OHe⁹⁺ at a bond length of 2, 5dδ state: a lower bound for an excited state, by cutting at its nodes

An electron moves around two fixed nuclei on the z axis: A, of charge 8, at z = −1, and B, of charge 2, at z = 1. Its distances are a from A and b from B. In atomic units, without the constant Coulomb energy between A and B,
  H = −∇²/2 + V, with V = −8/a − 2/b.
Use the prolate spheroidal coordinates λ = (a + b)/2 and μ = (a − b)/2, and let p = λ² − μ², so that λ ≥ 1, −1 ≤ μ ≤ 1 and V = 6μ/p − 10λ/p. The eigenfunctions with angular momentum 2 about the axis can be taken to be (x + iy)² times a function of λ times a function of μ. E is the energy of the one with two nodes in λ and no nodes in μ, named here by its united-atom limit. Numerically, E ≈ −1.74575 (computed). The task is to prove E ≥ −1.75 without a basis set.

With the factor (x + iy)² taken out, 2p(H + 1.75) acts as the sum of
  L = −(λ² − 1)∂²/∂λ² − 6λ∂/∂λ + 3.5λ² − 20λ and
  M = −(1 − μ²)∂²/∂μ² + 6μ∂/∂μ + 12μ − 3.5μ².
Let F be L's eigenvalue with two nodes, and G be M's with no nodes. If −1.75 is replaced by a higher energy, F + G falls, because p > 0, and it vanishes at E. So the claim is that F + G ≥ 0. Numerically F ≈ 3.9271 and G ≈ −3.8521, so the two lower bounds can afford to lose 0.0750 between them.

To bound an eigenvalue with n nodes, cut the range at any n points. Vanishing there is n conditions, so by the min–max principle the eigenvalue is at least the lowest of the pieces' own lowest eigenvalues, for functions that vanish at the cuts. Nothing is lost if the cuts are at the true nodes. By Barta's inequality, a piece's lowest eigenvalue is at least the infimum of w = Lφ/φ, or Mφ/φ, for any smooth φ that is positive inside it. Take φ to be exp(−S) times a factor that vanishes at the cuts, with separate coefficients in S on each piece. Each round works on one variable, and first tries moving its cuts, if any are free to move. If there are none, or that wins back too little of the loss, it adds a term instead. The terms to try are drawn at random from a short list, with some constants sized from the computed mean of λ on its outermost piece. They are judged by the total over the pieces, since moving the cuts can share out a gain. Optimized values are only computed. The losses come from the printed numbers, as does the final percentage, which is rounded up.

A hydrogen-like 5d orbital with this energy has its radial nodes at r ≈ 1.16 and 2.58. At that distance from the axis in the midplane, λ = √(1 + r²), so first cut at λ = 1.5 and 2.8. With only λ in S, some piece has no bound (computed), so include ln(λ) too.
On 1 ≤ λ ≤ 1.5, with φ = (1.5 − λ) exp(−αλ − β ln(λ)),
  w = −β(λ² − 1)/λ² + 6β + (6α − 20)λ + 3.5λ² − 2β(λ² − 1)/(λ(1.5 − λ)) − 2α(λ² − 1)/(1.5 − λ) + 6λ/(1.5 − λ) − (β/λ + α)²(λ² − 1).
The best choice is α ≈ 3.94 and β ≈ −0.771, for which inf w ≈ 14.5.
On 1.5 ≤ λ ≤ 2.8, with φ = (2.8 − λ)(λ − 1.5) exp(−αλ − β ln(λ)),
  w = −β(λ² − 1)/λ² + 6β + (6α − 20)λ + 3.5λ² + 2β(4.3 − 2λ)(λ² − 1)/(λ(2.8 − λ)(λ − 1.5)) − (2 + 25.8λ − 14λ²)/((2.8 − λ)(λ − 1.5)) + 2α(4.3 − 2λ)(λ² − 1)/((2.8 − λ)(λ − 1.5)) − (β/λ + α)²(λ² − 1).
The best choice is α ≈ 0.456 and β ≈ 3.57, for which inf w ≈ −1.4.
On λ ≥ 2.8, with φ = (λ − 2.8) exp(−αλ − β ln(λ)),
  w = −β(λ² − 1)/λ² + 6β + (6α − 20)λ + 3.5λ² + 2β(λ² − 1)/(λ(λ − 2.8)) + 2α(λ² − 1)/(λ − 2.8) − 6λ/(λ − 2.8) − (β/λ + α)²(λ² − 1).
The best choice is α ≈ 1.87 and β ≈ −1.50, for which inf w ≈ −2.9.

μ needs no cut.
On −1 ≤ μ ≤ 1, with φ = exp(−αμ),
  w = −α²(1 − μ²) + (12 − 6α)μ − 3.5μ².
The best choice is α ≈ 1.95, for which inf w ≈ −3.8769.

Round 1. The bounds lose 6.8 on F and 0.025 on G, so work on F. The lowest piece is λ ≥ 2.8. A piece's level rises as it shrinks, so adjust the cuts numerically, towards equal bounds. Rounded, the new cuts are at λ = 1.794 and 3.197, and inf w on the pieces is 3.52, 3.50 and 3.51.

Round 2. The bounds lose 0.43 on F and 0.025 on G, so work on F. An attempt to move the cuts gains little. The piece whose bound is furthest below its own computed level is λ ≥ 3.197, where the best S is about 1.8708λ − 1.96 ln(λ), for which w is 36.03, 4.08, 4.45, 11.69 and 26.89 at λ = 3.3, 4, 5.3, 8.7 and 15.3. Try another term in S:
  term | inf w on each piece
  ln(5 + λ) | 3.63, 3.50, 4.53
  1/λ | 3.62, 3.50, 4.57
  ln(1 + λ) | 3.63, 3.50, 4.56
  λ² | 3.63, 3.50, 3.51
On the unbounded piece, λ² or λ³ would send w to −∞, so neither is ever used there, and the last entry in such a row is just the old bound.
Keep 1/λ, whose unrounded total is as high as any, so that S = αλ + β ln(λ) + γ/λ.

Round 3. The bounds lose 0.43 on F and 0.025 on G, so work on F. The lowest piece is 1.794 ≤ λ ≤ 3.197. A piece's level rises as it shrinks, so adjust the cuts numerically, towards equal bounds. Rounded, the new cuts are at λ = 1.783 and 3.1623, and inf w on the pieces is 3.901, 3.897 and 3.899.

The bounds are now about 3.8970 and −3.8769, whose sum is safely positive. So it is enough to prove F ≥ 3.89 and G ≥ −3.89. On each piece, try subsets of the terms, and keep the fewest that leave room for rounding. Round their coefficients one at a time, optimizing the rest again. With these rounded coefficients, each piece's inequality is one for a polynomial on an interval, and is proved by Bernstein subdivision:
  1 ≤ λ ≤ 1.783: φ = (1.783 − λ) exp(−S) with S = 3.555λ − 2.8 ln(λ) − 1.4/λ gives w ≥ 3.89
  1.783 ≤ λ ≤ 3.1623: φ = (3.1623 − λ)(λ − 1.783) exp(−S) with S = 1.8623λ − 0.298 ln(λ) − 0.11/λ gives w ≥ 3.89
  λ ≥ 3.1623: φ = (λ − 3.1623) exp(−S) with S = 1.704λ + 0.57 ln(λ) + 8/λ gives w ≥ 3.89
  −1 ≤ μ ≤ 1: φ = exp(−S) with S = 1.95μ gives w ≥ −3.89
Hence F + G ≥ 0, and E ≥ −1.75, which is within 0.25% of the computed E.